Raising a lower bound a few operators at a time: one Cl–Cl σ bond and two lone pairs of Cl₂ at 4.05 Å, with one electron removed

Cl₂, with its nuclei 4.05 Å apart along z. We keep 6 electrons in 4 atom-centred combinations of RHF/cc-pVDZ orbitals, and freeze the other 28. They are 1 = px(Cl1), 2 = py(Cl1), 3 = p(Cl1→Cl2), 4 = p(Cl2→Cl1).

Let a_p and b_p remove an up and a down electron from orbital p, and E_pq = a_p†a_q + b_p†b_q. Then H = Σ h_pq E_pq + ½ Σ (pq|rs) (E_pq E_rs − δ_qr E_ps) is defined by these rounded integrals, with h_pq = h_qp and (pq|rs) = (qp|rs) = (rs|pq). Any others are set to zero. That can drop small repulsion integrals. With that and the rounding, this H is only a model of the active space. Energies are in millihartree.
h11 = −2540, h22 = −2540, h33 = −2519, h44 = −1239, h34 = 9
(11|11) = 535, (11|22) = 476, (11|33) = 468, (11|44) = 134, (22|22) = 535, (22|33) = 468, (22|44) = 134, (33|33) = 519, (33|44) = 142, (44|44) = 519
(12|12) = 30, (13|13) = 29, (23|23) = 29
(11|34) = −4, (22|34) = −4, (33|34) = −4, (44|34) = −4

Here we take one electron away, and keep the same orbitals and geometry.

E₀ is the lowest energy of this finite-basis H for N↑ = 3 up and N↓ = 2 down electrons. Write u_p = a_p†a_p and d_p = b_p†b_p for the occupations. ⟨H⟩ is linear in the moments, the expectation values of normal-ordered products, which make up the reduced density matrices (RDMs). As H is real, we can take the state to be real, so that a product and its adjoint have the same moment. Minimizing ⟨H⟩ over all values of the moments that meet a chosen set of necessary conditions is a semidefinite program, and gives a lower bound (the variational 2-RDM method, or bootstrap).

The N-representability conditions that we impose are:
- Sum rules: ⟨(N↑ − 3)X⟩ = ⟨(N↓ − 2)X⟩ = 0, where X is 1, a_p†a_q or b_p†b_q.
- Box bounds: a product of occupations has a moment between 0 and 1, and any other moment is within ±0.5.
- ⟨A†A⟩ ≥ 0 for each single operator A that is a product of one or two creators or annihilators.
- The square O†O has ⟨O†O⟩ ≥ 0 for every real combination O of the operators in a chosen basis, so that their moment matrix ⟨A†B⟩ is positive semidefinite. It has a block for each way of changing N↑ and N↓: a†a (with b†b and 1), a†b, b†a, aa, ba, bb, a†a†, a†b†, b†b†, a, b, a† and b†. Complete blocks give the P (pair), Q (hole pair) and G (particle–hole) conditions.

This H is small enough to diagonalize, so we do that first. To make a trial state, we take the main kets of the exact lowest state, and optimize and round their amplitudes. This trial state, which we don't normalize, gives an upper bound. In its kets, pq creates the singlet pair a_p†b_q† + a_q†b_p†, pp creates a_p†b_p†, and a lone p creates a_p†.
ψ = 200|11 34 2⟩ + 98|11 23 4⟩ + 30|11 33 2⟩ + 3|11 44 2⟩
Its energy is U ≈ −8032.143. The orbitals hold 2.00, 1.00, 1.01 and 0.99 electrons. By the gap we mean U minus the lower bound, and by a gain or loss a rise or fall of the lower bound. We also solve with complete blocks beforehand, and use that bound and E₀ to judge our progress and decide when to stop.

We start with these operators in the basis:
Complete blocks: b†a, ba
The bound is then −8131.4.

At each step we look for single operators or small groups that would rule out the current minimizer, and shortlist them, mainly by cheap estimates that use ψ. We try each candidate by solving again, and keep the one that raises the bound most per operator. Those that we show or work through are picked afterwards: the winner, and a sample that favours large gains and violations. Choices are made before rounding, and ties or very near ties are broken arbitrarily. Gains, losses and computed bounds follow from the rounded gaps, so a very small gain or loss shows as zero. Moments, matrix entries, weights and other diagnostics are each rounded from unrounded values, so they can disagree in the last digits, or show as zero when small. Numbers are computed in floating point unless they are called proved. Proved bounds are rounded outwards, and the windows between them come from the printed numbers. By the minimizer we mean the optimal moments, taken near their analytic centre if they aren't unique.

The dual solution is a certificate: it writes ⟨H⟩ as the bound plus nonnegative terms, such as weighted squares. A term's slack is its value in ψ, so the slacks add up to the gap and show where the bound, or ψ, falls short. In a tight certificate, an operator's square can therefore have a large weight only if the operator nearly annihilates ψ. A certificate's split into squares isn't unique, so squares that we quote in different places can come from different splits. In tables, O combines the new operators, and perhaps some already in the basis, so that its square has a negative average at the minimizer.

Step 1. The gap is 99.3. We try 22 candidates, and show 8.
Terms with most slack, taking at most one from each block: the square of b2a1 + b1a2 with weight 32 has 32; the square of b2†a2 − 0.92 b3†a4 − 0.84 b3†a3 + 0.59 b1†a1 + … with weight 7.0 has 9.
The off-diagonal moments that lower the minimizer's energy most, relative to ψ, are ⟨a1†b3†b1a3⟩ = −0.49 (0.00 in ψ; coefficient 58 in ⟨H⟩, counting every term with this moment), ⟨a1†b2†b1a2⟩ = −0.45 (0.00 in ψ; coefficient 60 in ⟨H⟩), ⟨a2†b3†b2a3⟩ = −0.49 (−0.16 in ψ; coefficient 58 in ⟨H⟩) and ⟨a1†b1†b2a2⟩ = −0.25 (0.00 in ψ; coefficient 60 in ⟨H⟩).
add | O | ⟨O†O⟩ | in ψ | gain
a1†a3, b1†b3 | a1†a3 + 0.9 b1†b3 | −0.60 | 0 | 2.8
a2†a3, b2†b3 | a2†a3 + 0.9 b2†b3 | −0.60 | 0.013 | 2.8
a3†a2, b3†b2 | a3†a2 + 0.7 b3†b2 | −0.52 | 0.018 | 3.6
a1†b1, a3†b3 | a3†b3 − 0.9 a1†b1 | −0.80 | 0.17 | 9.9
a2†b2, a3†b3 | a3†b3 − 0.9 a2†b2 | −0.80 | 0.003 | 9.9
a1†b1†, a2†b2†, a3†b3† | a1†b1† + a2†b2† + 0.9 a3†b3† | −1.3 | <0.01 | 31.0
a1†b2†, a2†b1† | a1†b2† + a2†b1† | −0.90 | 0 | 23.0
a1†b3†, a3†b1† | a3†b1† + 0.9 a1†b3† | −0.80 | 0 | 14.7
We keep a1†b2† and a2†b1†. Since a1†b2† puts an electron into the nearly full px(Cl1), it nearly annihilates ψ, and its square averages to about 0 there. The new certificate has a1†b2† in the square of a1†b2† + a2†b1†, with weight 40.

Step 2. The gap is 76.3. We try 22 candidates, and show 12.
(a) The minimizer has ⟨u3d3⟩ = 0.55 (0.01 in ψ) and ⟨a1†b3†b1a3⟩ = −0.39 (0.00 in ψ; coefficient 58 in ⟨H⟩). For A = a3†b3, B = a4†b3, C = a1†b1 and D = a2†b2,
⟨A†A⟩ = ⟨d3⟩ − ⟨u3d3⟩ = 0
⟨A†B⟩ = −⟨d3a3†a4⟩ = −0.24, ⟨B†B⟩ = ⟨d3⟩ − ⟨u4d3⟩ = 0.15
⟨A†C⟩ = −⟨a1†b3†b1a3⟩ = 0.39, ⟨B†C⟩ = −⟨a1†b3†b1a4⟩ = 0.20, ⟨C†C⟩ = ⟨d1⟩ − ⟨u1d1⟩ = 0.28
⟨A†D⟩ = −⟨a2†b3†b2a3⟩ = 0.39, ⟨B†D⟩ = −⟨a2†b3†b2a4⟩ = 0.20, ⟨C†D⟩ = −⟨a1†b2†b1a2⟩ = 0.20, ⟨D†D⟩ = ⟨d2⟩ − ⟨u2d2⟩ = 0.28
So O = A + 0.6B − 0.5C − 0.5D has ⟨O†O⟩ = −1.0, against 0.02 in ψ.
Adding a1†b1, a2†b2, a3†b3 and a4†b3 gains 25.9.
(b) The minimizer has ⟨u3d3⟩ = 0.55 (0.01 in ψ), ⟨a2†b3†b2a3⟩ = −0.39 (−0.16 in ψ; coefficient 58 in ⟨H⟩), ⟨d3a3†a4⟩ = 0.24 (0.05 in ψ; coefficient −8 in ⟨H⟩), ⟨d2⟩ = 0.5, ⟨d3⟩ = 0.55, ⟨u2d2⟩ = 0.22, ⟨u4d3⟩ = 0.41 and ⟨a2†b3†b2a4⟩ = −0.20. For O = a3†b3 − 0.7 a2†b2 + 0.7 a4†b3,
⟨O†O⟩ = [⟨d3⟩ − ⟨u3d3⟩] + 0.49[⟨d2⟩ − ⟨u2d2⟩] + 0.49[⟨d3⟩ − ⟨u4d3⟩] + 1.4⟨a2†b3†b2a3⟩ − 1.4⟨d3a3†a4⟩ + 0.98⟨a2†b3†b2a4⟩ = 0.00 + 0.14 + 0.07 − 0.55 − 0.34 − 0.20 = −0.88, against 0.003 in ψ.
Adding a2†b2, a3†b3 and a4†b3 gains 11.1.
Gains from other candidates: a3†a1, a4†a1 and b3†b1 → 7.4; a3†a2, a4†a2, b2†b3 and b3†b2 → 7.6; a3†a2, a4†a2 and b3†b2 → 7.4; a3†a2 and b3†b2 → 6.7; a1†b1 and a3†b3 → 8.7; a1†b1, a3†b3 and a4†b3 → 11.1; a1†b3, a3†b1 and a4†b1 → 2.5; a2†b2 and a3†b3 → 8.7; a3†b4† and a4†b4† → 3.8; a3† and a4† → 2.8.
We keep a1†b1, a2†b2, a3†b3 and a4†b3. The new certificate has a3†b3 in the square of a3†b3 − 0.55 a1†b1 − 0.55 a2†b2 + 0.15 a4†b3, with weight 47, and its cross terms with a3†b3 supply 52 of the coefficient 58 of ⟨a2†b3†b2a3⟩ in ⟨H⟩.

Step 3. The gap is 50.4. We try 18 candidates, and show 10.
Terms with most slack: the square of b1a1 + b2a2 + 0.86 b3a3 − 0.04 b4a3 + … with weight 30 has 30; the square of b3†a3 − 0.96 b3†a4 − 0.37 b1†a1 − 0.37 b2†a2 + … with weight 7.4 has 6.
(a) The minimizer has ⟨d2d3⟩ = 0.39 (0.00 in ψ), ⟨a2†b2†b3a3⟩ = −0.21 (0.00 in ψ; coefficient 58 in ⟨H⟩), ⟨a2†b3†b2a3⟩ = −0.27 (−0.16 in ψ; coefficient 58 in ⟨H⟩), ⟨u2⟩ = 0.76, ⟨u3⟩ = 0.70, ⟨d2⟩ = 0.50 and ⟨u2u3⟩ = 0.46. For O = b3†b2 + 0.6 a3†a2 + 0.5 a2†a3,
⟨O†O⟩ = [⟨d2⟩ − ⟨d2d3⟩] + 0.36[⟨u2⟩ − ⟨u2u3⟩] + 0.25[⟨u3⟩ − ⟨u2u3⟩] + 1.2⟨a2†b3†b2a3⟩ + ⟨a2†b2†b3a3⟩ = 0.11 + 0.11 + 0.06 − 0.32 − 0.21 = −0.25, against 0.062 in ψ.
Adding a2†a3, a3†a2 and b3†b2 gains 0.4.
(b) The minimizer has ⟨d3⟩ = 0.79 (0.19 in ψ) and ⟨u1d1⟩ = 0.26 (1.00 in ψ). For A = a3†b3†, B = a1†b1† and C = a2†b2†,
⟨A†A⟩ = 1 − ⟨u3⟩ − ⟨d3⟩ + ⟨u3d3⟩ = 0
⟨A†B⟩ = ⟨a1†b1†b3a3⟩ = −0.21, ⟨B†B⟩ = 1 − ⟨u1⟩ − ⟨d1⟩ + ⟨u1d1⟩ = 0
⟨A†C⟩ = ⟨a2†b2†b3a3⟩ = −0.21, ⟨B†C⟩ = ⟨a1†b1†b2a2⟩ = −0.08, ⟨C†C⟩ = 1 − ⟨u2⟩ − ⟨d2⟩ + ⟨u2d2⟩ = 0
So O = A + 0.8B + 0.8C has ⟨O†O⟩ = −0.77, against less than 0.001 in ψ.
Adding a1†b1†, a2†b2† and a3†b3† gains 27.9, though none of them helps alone.
(c) The minimizer has ⟨d3⟩ = 0.79 (0.19 in ψ), ⟨u2d2⟩ = 0.26 and ⟨u3d3⟩ = 0.49. For O = a2†b2† + a3†b3†,
⟨O†O⟩ = [1 − ⟨u2⟩ − ⟨d2⟩ + ⟨u2d2⟩] + [1 − ⟨u3⟩ − ⟨d3⟩ + ⟨u3d3⟩] + 2⟨a2†b2†b3a3⟩ = 0.00 + 0.00 − 0.42 = −0.42, against less than 0.001 in ψ.
Adding a2†b2† and a3†b3† gains 1.1, though neither helps alone.
Gains from other candidates: a3†a1, b1†b3 and b3†b1 → 0.2; a3†a2, b2†b3 and b3†b2 → 0.2; u4, d3 and b3†b4 → 0.8; a3†b4 → 0.5; a4†b4 → 1.2; a1†b1† and a3†b3† → 1.1; a4†b3† and a4†b4† → 1.5.
We keep a1†b1†, a2†b2† and a3†b3†.

Step 4. The gap is 22.46. We try 15 candidates, and show 9.
Terms with most slack: the square of b3†a3 − 0.51 b3†a4 − 0.38 b1†a1 − 0.38 b2†a2 + … with weight 15 has 12.
Off the diagonal, the energy is lowered most by ⟨a1†b2†b1a2⟩ = −0.27 (0.00 in ψ; coefficient 60 in ⟨H⟩), ⟨a1†b3†b1a3⟩ = −0.27 (0.00 in ψ; coefficient 58 in ⟨H⟩) and ⟨a2†b3†b2a3⟩ = −0.27 (−0.16 in ψ; coefficient 58 in ⟨H⟩).
The minimizer has ⟨d4⟩ = 0.20 (0.66 in ψ), ⟨d3⟩ = 0.80, ⟨u3d3⟩ = 0.54, ⟨u3d4⟩ = 0.20, ⟨b3†b4⟩ = 0.21 and ⟨u3b3†b4⟩ = 0.02. For O = a3†b4 − 0.5 a3†b3,
⟨O†O⟩ = [⟨d4⟩ − ⟨u3d4⟩] + 0.25[⟨d3⟩ − ⟨u3d3⟩] − [⟨b3†b4⟩ − ⟨u3b3†b4⟩] = 0.000 + 0.065 − 0.190 = −0.125, against 0.038 in ψ.
Adding a3†b4 gains 1.33.
Other candidates:
add | O | ⟨O†O⟩ | in ψ | gain
u2, u4, b3†b4 | b3†b4 − 0.7 u2 + 0.5 u4 | −0.048 | 0.89 | 0.03
a3†a1, b3†b1 | b3†b1 + 0.7 a3†a1 | −0.15 | 0.90 | 0.30
a3†a2, b3†b2 | b3†b2 + 0.7 a3†a2 | −0.15 | 0.012 | 0.30
a4†b4 | a4†b3 − 0.6 a4†b4 | −0.18 | 0.13 | 2.09
a1†b3†, a3†b1† | a1†b3† + 0.8 a3†b1† | −0.34 | 0 | 5.44
a2†b3†, a2†b4† | a2†b3† − 0.3 a2†b4† | −0.032 | 0.17 | 0.10
a2†b3†, a3†b2† | a2†b3† + 0.8 a3†b2† | −0.34 | 0.005 | 5.44
a3†b4† | a3†b3† + 0.5 a3†b4† | −0.13 | 0.038 | 0.61
We keep a1†b3† and a3†b1†. Since a1†b3† puts an electron into the nearly full px(Cl1), it nearly annihilates ψ, and its square averages to about 0 there. The new certificate has a1†b3† in the square of a1†b3† + 0.79 a3†b1†, with weight 25, and its cross terms with a1†b3† supply 39 of the coefficient 58 of ⟨a1†b3†b1a3⟩ in ⟨H⟩.

Step 5. The gap is 17.02. We try 18 candidates, and show 7.
(a) The minimizer has ⟨d4⟩ = 0.30 (0.66 in ψ), ⟨a1†b4†b1a3⟩ = 0.18 (0.00 in ψ; coefficient 0 in ⟨H⟩), ⟨d1⟩ = 0.41 (1.00 in ψ), ⟨u1d1⟩ = 0.14 and ⟨u3d4⟩ = 0.30. For O = a3†b4 + 0.5 a1†b1,
⟨O†O⟩ = [⟨d4⟩ − ⟨u3d4⟩] + 0.25[⟨d1⟩ − ⟨u1d1⟩] − ⟨a1†b4†b1a3⟩ = 0.000 + 0.068 − 0.180 = −0.112, against less than 0.001 in ψ.
Adding a3†b4 gains 0.94.
(b) The minimizer has ⟨d3⟩ = 0.70 (0.19 in ψ) and ⟨d2⟩ = 0.59 (0.16 in ψ). For A = a2†b3† and B = a3†b2†,
⟨A†A⟩ = 1 − ⟨u2⟩ − ⟨d3⟩ + ⟨u2d3⟩ = 0
⟨A†B⟩ = ⟨a2†b3†b2a3⟩ = −0.20, ⟨B†B⟩ = 1 − ⟨u3⟩ − ⟨d2⟩ + ⟨u3d2⟩ = 0
So O = A + B has ⟨O†O⟩ = −0.40, against less than 0.001 in ψ.
Adding a2†b3† and a3†b2† gains 4.61, though neither helps alone.
(c) The minimizer has ⟨u4d2⟩ = 0.587 (0.16 in ψ), ⟨u4⟩ = 0.701, ⟨d2⟩ = 0.587, ⟨u4d1⟩ = 0.278 and ⟨d1d2⟩ = 0. For O = u4 − d2 − 0.6 d1,
⟨O†O⟩ = ⟨u4⟩ + ⟨d2⟩ + 0.36⟨d1⟩ − 2⟨u4d2⟩ − 1.2⟨u4d1⟩ + 1.2⟨d1d2⟩ = 0.701 + 0.587 + 0.148 − 1.174 − 0.334 + 0.000 = −0.072, against 0.33 in ψ.
Adding u4, d1 and d2 gains 0.22.
Gains from other candidates: a2†a4 and b2†b4 → 0.00; a4†b4 → 0.16; a1†b4† → 0.20; a3†b4† and a4†b4† → 1.83.
We keep a2†b3† and a3†b2†.

Step 6. The gap is 12.41. We try 22 candidates, and show 9.
Terms with most slack: the square of b3†a3 − 0.92 b3†a4 + 0.76 b4†a3 − 0.45 b1†a1 + … with weight 3.6 has 3.7; the square of b1a3 + 0.61 b3a1 − 0.57 b1a4 − 0.54 b4a1 with weight 2.3 has 2.4; the square of a4†b4† with weight 73 has 1.1.
(a) The minimizer has ⟨d2⟩ = 0.5 (0.16 in ψ) and ⟨a2†b4†b2a3⟩ = 0.16 (0.00 in ψ; coefficient 0 in ⟨H⟩). For A = a3†b2†, B = a2†b4† and C = a2†b3†,
⟨A†A⟩ = 1 − ⟨u3⟩ − ⟨d2⟩ + ⟨u3d2⟩ = 0.13
⟨A†B⟩ = ⟨a2†b4†b2a3⟩ = 0.16, ⟨B†B⟩ = 1 − ⟨u2⟩ − ⟨d4⟩ + ⟨u2d4⟩ = 0.18
⟨A†C⟩ = ⟨a2†b3†b2a3⟩ = −0.15, ⟨B†C⟩ = −⟨b3†b4⟩ + ⟨u2b3†b4⟩ = 0.02, ⟨C†C⟩ = 1 − ⟨u2⟩ − ⟨d3⟩ + ⟨u2d3⟩ = 0.17
So O = A − 0.7B + 0.6C has ⟨O†O⟩ = −0.14, against 0.11 in ψ.
Adding a2†b4† gains 0.13.
(b) The minimizer has ⟨d4⟩ = 0.38 (0.66 in ψ), ⟨a2†b4†b2a3⟩ = 0.16 (0.00 in ψ; coefficient 0 in ⟨H⟩), ⟨a1†b4†b1a3⟩ = 0.16 (0.00 in ψ; coefficient 0 in ⟨H⟩), ⟨d1⟩ = 0.5, ⟨d2⟩ = 0.5, ⟨u1d1⟩ = 0.32, ⟨u2d2⟩ = 0.32, ⟨u3d4⟩ = 0.38 and ⟨a1†b2†b1a2⟩ = −0.01. For O = a3†b4 + 0.5 a1†b1 + 0.5 a2†b2,
⟨O†O⟩ = [⟨d4⟩ − ⟨u3d4⟩] + 0.25[⟨d1⟩ − ⟨u1d1⟩] + 0.25[⟨d2⟩ − ⟨u2d2⟩] − ⟨a1†b4†b1a3⟩ − ⟨a2†b4†b2a3⟩ − 0.5⟨a1†b2†b1a2⟩ = 0.00 + 0.05 + 0.05 − 0.16 − 0.16 + 0.01 = −0.21, against 0.044 in ψ.
Adding a3†b4 gains 1.52.
(c) The minimizer has ⟨a3†a4⟩ = 0.47 (0.06 in ψ; coefficient 18 in ⟨H⟩), ⟨u4⟩ = 0.62 (0.33 in ψ), ⟨u3⟩ = 0.75, ⟨u4d4⟩ = 0.00 and ⟨d4a3†a4⟩ = 0.00. For O = a4†b4† + 0.8 a3†b4†,
⟨O†O⟩ = [1 − ⟨u4⟩ − ⟨d4⟩ + ⟨u4d4⟩] + 0.64[1 − ⟨u3⟩ − ⟨d4⟩ + ⟨u3d4⟩] + 1.6[⟨d4a3†a4⟩ − ⟨a3†a4⟩] = 0.00 + 0.16 − 0.75 = −0.59, against 0.044 in ψ.
Adding a3†b4† and a4†b4† gains 5.55, and separately they gain 0.06 and 0.01.
Gains from other candidates: a3†a1 and a4†a1 → 0.19; u4, d1 and d2 → 1.14; a3†b1 and a4†b1 → 0.97; a4†b3† → 1.24; a4†b3† and a4†b4† → 5.54; a3† and a4† → 0.97.
We keep a3†b4† and a4†b4†.

Step 7. The gap is 6.86. We try 9 candidates, and show 7.
Terms with most slack: the square of b3†a1 + 0.85 b4†a1 + … with weight 3.8 has 3.4.
add | O | ⟨O†O⟩ | in ψ | gain
a1†a3, b1†b3, b1†b4 | a1†a3 − 0.9 b1†b4 + 0.8 b1†b3 | −0.17 | 0 | 0.00
a2†a3, b2†b3, b2†b4 | a2†a3 − 0.9 b2†b4 + 0.8 b2†b3 | −0.17 | 0.41 | 0.00
u4, d1, d2 | u4 − 0.7 d1 − 0.7 d2 | −0.14 | 0.37 | 0.41
a3†b4 | a3†b4 + 0.5 a1†b1 + 0.5 a2†b2 | −0.15 | 0.044 | 0.07
a1†b4† | a3†b1† + 0.7 a1†b3† − 0.6 a1†b4† | −0.070 | 0 | 0.01
a2†b4† | a3†b2† + 0.7 a2†b3† − 0.6 a2†b4† | −0.070 | 0.081 | 0.01
a4†b3† | a4†b4† + 0.8 a4†b3† | −0.46 | 0.28 | 4.25
We keep a4†b3†, which puts a pair into p(Cl1→Cl2) and p(Cl2→Cl1). The new certificate has a4†b3† in the square of a4†b4† + 0.53 a4†b3† + …, with weight 13.

Step 8. The gap is 2.609. We try 9 candidates, and show 3.
Slack in each block or other part of the certificate, leaving out any that rounds to zero: box bounds 0.33, single operators 0.67, a†b 0.01, a†b† 1.60.
Terms with most slack: the square of a4†b3† − 0.4 a3†b3† − 0.27 a3†b4† − 0.19 a4†b4† + … with weight 2.9 has 1.5; 2.1⟨d1d2⟩ has 0.33.
add | O | ⟨O†O⟩ | in ψ | gain
u2, d3, d4 | u2 − 0.9 d3 − 0.9 d4 | −0.16 | 0.008 | 0.000
u4, d1, d2 | u4 − 0.8 d1 − 0.8 d2 | −0.29 | 0.49 | 0.666
u4, d1, d2, d4 | u4 − 0.8 d1 − 0.8 d2 + 0.6 d4 | −0.51 | 0.10 | 2.218
We keep u4, d1, d2 and d4. The new certificate has d1 in the square of u4 − 0.67 d1 − 0.67 d2 + 0.67 d4, with weight 6.3.

Step 9. The gap is 0.391. We try 17 candidates, and show 8.
Slack by part: a†a 0.278, ba 0.001, a†b† 0.112.
Terms with most slack: the square of u4 − 0.67 d1 − 0.67 d2 + 0.67 d4 with weight 6.3 has 0.28; the square of a3†b3† + 0.93 a1†b1† + 0.93 a2†b2† − 0.9 a4†b3† + … with weight 1.0 has 0.11.
add | O | ⟨O†O⟩ | in ψ | gain
u1, u2, d3 | d4 + 0.7 d3 − 0.5 u1 − 0.5 u2 + 0.4 u4 | −0.042 | 0.0046 | 0.379
u2 | u4 + 0.8 d4 − 0.5 d1 − 0.5 d2 − 0.3 u2 | −0.023 | 0.016 | 0.095
u3 | u4 − d1 − d2 + 0.9 u3 | −0.058 | 0.0083 | 0.356
a3†a4 | u4 − 0.7 d1 − 0.7 d2 + 0.7 d4 + 0.1 a3†a4 | −0.0045 | 0.043 | 0.033
d3 | u4 − 0.6 d1 − 0.6 d2 + 0.6 d4 − 0.2 d3 | −0.011 | 0.023 | 0.095
b3†b4 | u4 − 0.7 d1 − 0.7 d2 + 0.7 d4 + 0.1 b3†b4 | −0.0041 | 0.041 | 0.029
a3†b4 | a3†b4 + 0.6 a1†b1 + 0.6 a2†b2 − 0.6 a3†b3 | −0.0040 | 0.00001 | 0.000
a4†b4 | a3†b3 − 0.6 a1†b1 − 0.6 a2†b2 + 0.6 a4†b4 | −0.14 | 0.10 | 0.000
We keep u3, which counts the up electrons in p(Cl1→Cl2).

With 21 operators added, the bound is −8032.178 and the gap is 0.035. We stop here, because little is left to gain in this way.

Gains from completing one block: a†a → 0.029; a†b → 0.004; aa → 0.000; bb → 0.000; a†a† → 0.000; a†b† → 0.001; b†b† → 0.000.
Completing every block, which gives all of P, Q and G, would leave a gap of 0.000. Adding the T1 and T2 conditions as well, ⟨O†O + OO†⟩ ≥ 0 for every cubic O, would leave 0.000.

For a proof in whole numbers, we take the conditions that we chose, and leave out operators or split blocks wherever that loses little. We then search for whole numbers near their sum-of-squares certificate for 100⟨H⟩, by lattice reduction and simulated annealing, having found nothing good enough for 40⟨H⟩. Each Gram matrix Z below is given by its lower triangle. It is positive semidefinite, since in Gaussian elimination no pivot is negative, and a zero pivot has only zeros beside it, and so Σ Z_AB ⟨A†B⟩ ≥ 0.

u4: 750
d1: −696 646
d2: −696 646 646
u3: 557 −517 −517 415
d4: 112 −104 −104 82 18
Pivots: 750, 0.11, 0, 1.2, 0

b4a4: 60668
b3a4: −700 61
b4a3: −700 −20 23
Pivots: 60668, 53, 0.03

a1†b1†: 8916
a2†b2†: 3000 8916
a3†b3†: 2900 2900 7611
Pivots: 8916, 7907, 6199

a1†b2†: 3016
a2†b1†: 3000 3016
Pivots: 3016, 32

a1†b3†: 3009
a3†b1†: 2900 2796
Pivots: 3009, 1.1

a2†b3†: 3009
a3†b2†: 2900 2796
Pivots: 3009, 1.1

a4†b4†: 7093
a3†b4†: 700 159
a4†b3†: 700 20 96
Pivots: 7093, 90, 0.13

Single squares, with |O|² = O†O: 44|a2†b3|² + 44|a1†b3|² + 386|a1†a2†|²
Sum rules: (N↑ − 3)(−134875 + 22107 u1 + 22107 u2 + 21793 u3 − 800 a3†a4 − 8707 u4 + 14792 d1 + 14792 d2 + 14043 d3 − 800 b3†b4 − 16392 d4) + (N↓ − 2)(−173888 + 29792 u1 + 29792 u2 + 30246 u3 − 800 a3†a4 + 21654 d1 + 21654 d2 + 22246 d3 − 800 b3†b4 − 8046 d4)
Subtract the averages of all these from 100⟨H⟩. For example, these coefficients of 100⟨H⟩ split as follows:
⟨a3†a4⟩: 1800 = −1400 (a†b†) + 3200 (sum rules)
⟨b3†b4⟩: 1800 = −1400 (a†b†) + 3200 (sum rules)
⟨u1a3†a4⟩: −800 = −800 (sum rules)
⟨u1b3†b4⟩: −800 = −800 (sum rules)
⟨u2a3†a4⟩: −800 = −800 (sum rules)
⟨u2b3†b4⟩: −800 = −800 (sum rules)
⟨a2†b3†b2a3⟩: 5800 = 5800 (a†b†)
⟨u3b3†b4⟩: −800 = −800 (sum rules)
⟨d1a3†a4⟩: −800 = −800 (sum rules)
⟨d1b3†b4⟩: −800 = −800 (sum rules)
The remainder is −803220 + 307⟨u4d4⟩, which by the box bounds is at least −803220.
So E₀ ≥ −803220/100. The computed bound was −8032.178, so this shorter proof gives up 0.022.

With the trial state, we have proved −8032.200 ≤ E₀ ≤ −8032.143, a window of 0.057. Our earlier diagonalization gave E₀ ≈ −8032.144, so the lower bound is off by 0.056 and the upper by 0.001.